A parabolic quantum dot with Rashba coupling in a magnetic field

An electron in the continuum plane has H = ½π² + 2r² + 2(σ_xπ_y − σ_yπ_x) − 0.1σ_z, with π = p + 1.5(−y, x) for a field B = 3, Pauli matrices σ and ħ = m = e = 1. Enclose E, the lowest level with J = L_z + σ_z/2 = 1/2.

Bounds, including intermediate ones, are rounded outwards (lower ones down, upper ones up). Relative gaps and percentages come from the printed numbers.

The Fock–Darwin frequencies are Ω = √(4 + 2.25) = 2.5 and Ω ± B/2 = 4 and 1. With n₊ and n₋ circular quanta, L_z = n₊ − n₋ and the energy is 2.5 + 4n₊ + n₋ − 0.1σ_z. The coupling raises n₊ while turning ↑ to ↓, with the squared element (2·4)²(n₊ + 1)/2.5 = 25.6(n₊ + 1), and raises n₋ while turning ↓ to ↑, with 1.6(n₋ + 1). The sector is a chain with energies aᵢ and bonds bᵢ from i to i + 1:
i | n₊, n₋, spin | aᵢ | bᵢ²
0 | 0, 0, ↑ | 2.4 | 25.6
1 | 1, 0, ↓ | 6.6 | 1.6
2 | 1, 1, ↑ | 7.4 | 51.2
3 | 2, 1, ↓ | 11.6 | 3.2
4 | 2, 2, ↑ | 12.4 | 76.8
5 | 3, 2, ↓ | 16.6 | 4.8
6 | 3, 3, ↑ | 17.4 | 102.4
7 | 4, 3, ↓ | 21.6 | 6.4

Read as a gauge field, the coupling costs 4, and the diamagnetic inequality gives H ≥ 2 − 4 − 0.1 = −2.1. Completing a square on each mode instead leaves 2.5 − 0.1 − 6.4 for ↑ and 2.5 + 0.1 − 1.6 for ↓, so H ≥ −4.

Cutting the chain gives upper bounds. For lower bounds, Cauchy–Schwarz trades each bond b of the tail for shifts −w and −b²/w of its two sites. If the tail then stays above ε, there are at most as many levels below ε as negative pivots dᵢ = aᵢ − ε − bᵢ²/dᵢ₊₁.

Keep 3 sites, with w alternating between 5.2 and 0.39 from b₂ on. Site 3 becomes 11.6 − 0.39 − 51.2/5.2 ≥ 1.363, and site 4 becomes 12.4 − 5.2 − 3.2/0.39 ≥ −1.006. Every two sites these rise by 0.077 and 0.90. At ε = −1.131:
  d₂ = 8.531 − 5.2 ≈ 3.331
  d₁ = 7.731 − 1.6/3.331 ≈ 7.25066
  d₀ = 3.531 − 25.6/7.25066 ≈ 0.00029
With no negative pivots, E ≥ −1.131. The plain cut at ε = −1.037 has
  d₂ = 8.437
  d₁ = 7.637 − 1.6/8.437 ≈ 7.44736
  d₀ = 3.437 − 25.6/7.44736 ≈ −0.00046
With one negative pivot, E ≤ −1.037.

Keep 6 sites, with w alternating between 0.37 and 5.2 from b₅ on. Site 6 becomes 17.4 − 5.2 − 4.8/0.37 ≥ −0.772973, and site 7 becomes 21.6 − 0.37 − 102.4/5.2 ≥ 1.537692. Every two sites these rise by 0.68 and 0.077. At ε = −1.094334:
  d₅ = 17.694334 − 0.37 ≈ 17.324334
  d₄ = 13.494334 − 76.8/17.324334 ≈ 9.0612632
  d₃ = 12.694334 − 3.2/9.0612632 ≈ 12.3411824
  d₂ = 8.494334 − 51.2/12.3411824 ≈ 4.3456229
  d₁ = 7.694334 − 1.6/4.3456229 ≈ 7.32614743
  d₀ = 3.494334 − 25.6/7.32614743 ≈ 0.00000083
With no negative pivots, E ≥ −1.094334. The plain cut at ε = −1.094301 has
  d₅ = 17.694301
  d₄ = 13.494301 − 76.8/17.6943 ≈ 9.15392
  d₃ = 12.694301 − 3.2/9.15392 ≈ 12.344724
  d₂ = 8.494301 − 51.2/12.344724 ≈ 4.3467802
  d₁ = 7.694301 − 1.6/4.3467802 ≈ 7.32621245
  d₀ = 3.494301 − 25.6/7.32621245 ≈ −0.0000012
With one negative pivot, E ≤ −1.094301.

In exact arithmetic, with gaps relative to the oscillator energy 2.5:
sites | first w | lower | upper | relative gap | seconds
1 | 5.2 | −2.9 | 2.5 | 2.2 | 0.04
2 | 0.49 | −1.14 | −0.97 | 0.068 | 0.04
3 | 5.2 | −1.131 | −1.037 | 0.038 | 0.04
4 | 0.39 | −1.0947 | −1.0913 | 0.0014 | 0.04
5 | 5.2 | −1.0947 | −1.0933 | 5.6e-4 | 0.04
6 | 0.37 | −1.094334 | −1.094301 | 1.3e-5 | 0.04
8 | 0.35 | −1.09433126 | −1.09433110 | 6.4e-8 | 0.04

The eigenstate's weights on sites 0 to 5 are about 0.65290, 0.31141, 0.02638, 0.00887, 3.5e-4 and 8.8e-5 (uncertified). They give ⟨σ_z⟩ ≈ 0.359. Second-order perturbation theory from site 0 gives 2.4 − 25.6/4.2 ≈ −3.695, which is below the best lower bound by 104% of 2.5.

The lowest level at six values of J:
J | without the coupling | lower | upper
3/2 | 6.4 | 0.92905 | 0.92906
1/2 | 2.4 | −1.09434 | −1.09433
−1/2 | 2.6 | −0.53383 | −0.53382
−3/2 | 3.6 | 0.10898 | 0.10899
−5/2 | 4.6 | 0.79985 | 0.79986
−7/2 | 5.6 | 1.52327 | 1.52328
Of these, J = 1/2 is the lowest.